The dipole moment μ_z of CO₂⁻ from energy bounds alone

CO₂⁻ lies in the yz plane, with z pointing from C along the bisector of its two equal bonds. It has C–O = 1.24 Å and ∠OCO = 134°. Ĥ is the Coulomb Hamiltonian of 17 electrons (6 more are frozen) in 11 orbitals: 3a₁² 2b₂² 4a₁² 3b₂² 5a₁² 1b₁² 4b₂² 1a₂² 6a₁¹ of Hartree–Fock (ROHF) in aug-cc-pVDZ, and the lowest 2 of the 3 virtual combinations closest to the STO-3G space. Its rounded integrals define a finite-basis problem, not the continuum one. Energies are in mEh, with totals counted from E(ROHF) = −187.615 Eh. The spin-averaged Fock levels are 3a₁ −1176 (69% on O), 2b₂ −1088 (73% on O), 4a₁ −495 (84% on O), 3b₂ −404 (85% on O), 5a₁ −366 (71% on O), 1b₁ −358 (65% on O), 4b₂ −219 (100% on O), 1a₂ −211 (100% on O), 6a₁ 128 (69% on C), 2b₁ 537 (65% on C) and 7a₁ 957 (58% on C). Percentages are uncertified weights of orbitals on sets of like atoms and, below, of vectors in excitations i → a of the ROHF determinant (only the largest are listed).

ψ is the lowest of 1391 ²A₁ states (in C₂v), and A is the dipole moment μ_z, Σqz over all charges q, about the centre of nuclear charge (in D). Operators are projected on these states. Enclose ⟨A⟩ in ψ from the concavity of the lowest energy of Ĥ + λA, using a sharp floor under the second level and these trial states, found anew at each λ in fixed orbitals: configuration interaction truncated by excitation rank. Bounds are rounded outwards. Widths are taken from the printed bounds; other table entries, intermediate steps and diagnostics use unrounded values.

As exceptions, the worked example's bounds on ⟨A⟩, its δ, each λ* and ratios quoted in the text come from the printed numbers. The Ritz bound U is rounded up, and Temple's L down.

Shell by shell, ROHF gives 0.846 (frozen electrons) − 2×0.118 (3a₁) − 2×0.063 (2b₂) − 2×0.610 (4a₁) − 2×0.732 (3b₂) + 2×0.197 (5a₁) + 2×0.026 (1b₁) − 2×0.333 (4b₂) − 2×0.508 (1a₂) + 3.017 (6a₁) ≈ −0.42. A's spectrum lies between A₋ = −9.9 and A₊ = 14.1. With ψ as a trial state, the lowest ²A₁ level of Ĥ + λ(A + 0.4) obeys E₀(λ) ≤ E₀(0) + λ(⟨A⟩ + 0.4). So ⟨A⟩ is enclosed by a Ritz bound U ≥ E₀(0) and Temple's L = E − σ²/(β − E) ≤ E₀(±λ), where E and σ are a trial state's mean energy and spread. β is the second level (at λ = 0, 84% 5a₁ → 6a₁) rounded down, and is proved by an untimed Cholesky factorization after lifting the lowest state. λ is in mEh per D.

CISD (123 functions) has U = −66.4. At λ = 50, L = −79.30 − 148.80²/(361 + 79.30) ≈ −129.6, so ⟨A⟩ ≥ −0.4 + (−129.6 + 66.4)/50 ≈ −1.7. At λ = −50, L = −130.36 − 165.27²/(132 + 130.36) ≈ −234.5, so ⟨A⟩ ≤ −0.4 + (−66.4 + 234.5)/50 ≈ 3.0.
λ | E | σ | β | L | ⟨A⟩
−200 | −812.1 | 289 | −580 | −1172.3 | ≤ 5.2
−100 | −296.5 | 230 | −14 | −484.4 | ≤ 3.8
−50 | −130.4 | 165 | 132 | −234.5 | ≤ 3.0
−20 | −80.1 | 134 | 197 | −145.4 | ≤ 3.6
−10 | −71.5 | 131 | 221 | −129.9 | ≤ 6.0
0 | −66.4 | 130 | 245 | −120.8 | –
10 | −64.3 | 132 | 270 | −116.4 | ≥ −5.4
20 | −64.9 | 135 | 295 | −115.8 | ≥ −2.9
50 | −79.3 | 149 | 361 | −129.6 | ≥ −1.7
100 | −132.9 | 168 | 199 | −217.8 | ≥ −2.0
200 | −354.1 | 179 | −308 | −1045.6 | ≥ −5.3

Summed over excited states, the uncertified curvature −E₀″(0) is χ = 2×1.64²/318 (84% 5a₁ → 6a₁) + 2×0.821²/476 (52% 1b₁ → 2b₁) + 2×1.48²/557 (59% 1b₁ → 2b₁) + 2×0.840²/592 (62% 6a₁ → 7a₁) + … ≈ 0.0338. If the uncertainty δ = U − L(0) = 54.4 and χ stayed constant, ±λ would give a width of 2δ/λ + χλ, which is least, 3.8, at λ* = √(108.8/0.0338) ≈ 57. Of the actual 4.7, rounding aside, about 58% comes from the errors of L, 37% from curvature and the rest from the error of U.

For each trial space, trying round λ in a range set by λ*, the excitation gap and A's spread, and with the width in units of 0.378, the distance from ROHF's −0.422 to the uncertified true −0.044:
trial | dimension | ms each | δ | λ* | best λ tried | lower | upper | width
ROHF | 1 | <0.1 | 520 | 180 | ±50 | −9 | A₊ | 61
CIS | 13 | 0.2 | 510 | 170 | ±100 | −5 | 11 | 42
CISD | 123 | 0.5 | 54 | 57 | ±50 | −1.7 | 3.0 | 12
CISDT | 534 | 9 | 9.1 | 23 | ±20 | −0.7 | 1.0 | 4.5
CISDTQ | 1133 | 100 | 0.75 | 6.7 | ±5 | −0.27 | 0.21 | 1.3

From CISD to CISDTQ, δ shrinks 72-fold and the width 9.8-fold. The ROHF value, −0.422, is first excluded by CISDTQ, and that proves that correlation in this space raises ⟨A⟩ by 0.15 to 0.64 D. The sign of ⟨A⟩ is left open. Of the uncertified shift, 0.378, changes of occupation (chiefly 1b₁ −0.025, 1a₂ −0.028, 6a₁ +0.016, 2b₁ +0.057 and 7a₁ +0.026) supply 0.122. The other 0.256 is off-diagonal, A_pq times the density matrix, with its largest terms from 1b₁–2b₁ (2×1.06×0.0603 ≈ 0.13) and 5a₁–6a₁ (2×1.93×0.0323 ≈ 0.12).

Varying ∠OCO, with new orbitals but λ kept near its best value above, CISDTQ gives:
∠OCO | ROHF value | β − U | δ | λ | lower | upper
120° | −0.89 | 285 | 0.81 | ±5 | −0.67 | −0.11
134° | −0.42 | 317 | 0.75 | ±5 | −0.27 | 0.21
140° | −0.18 | 331 | 0.72 | 10, −5 | −0.06 | 0.39
160° | 1.27 | 354 | 0.64 | ±10 | 1.27 | 1.63

So ⟨A⟩ has opposite signs at 120° and 160°.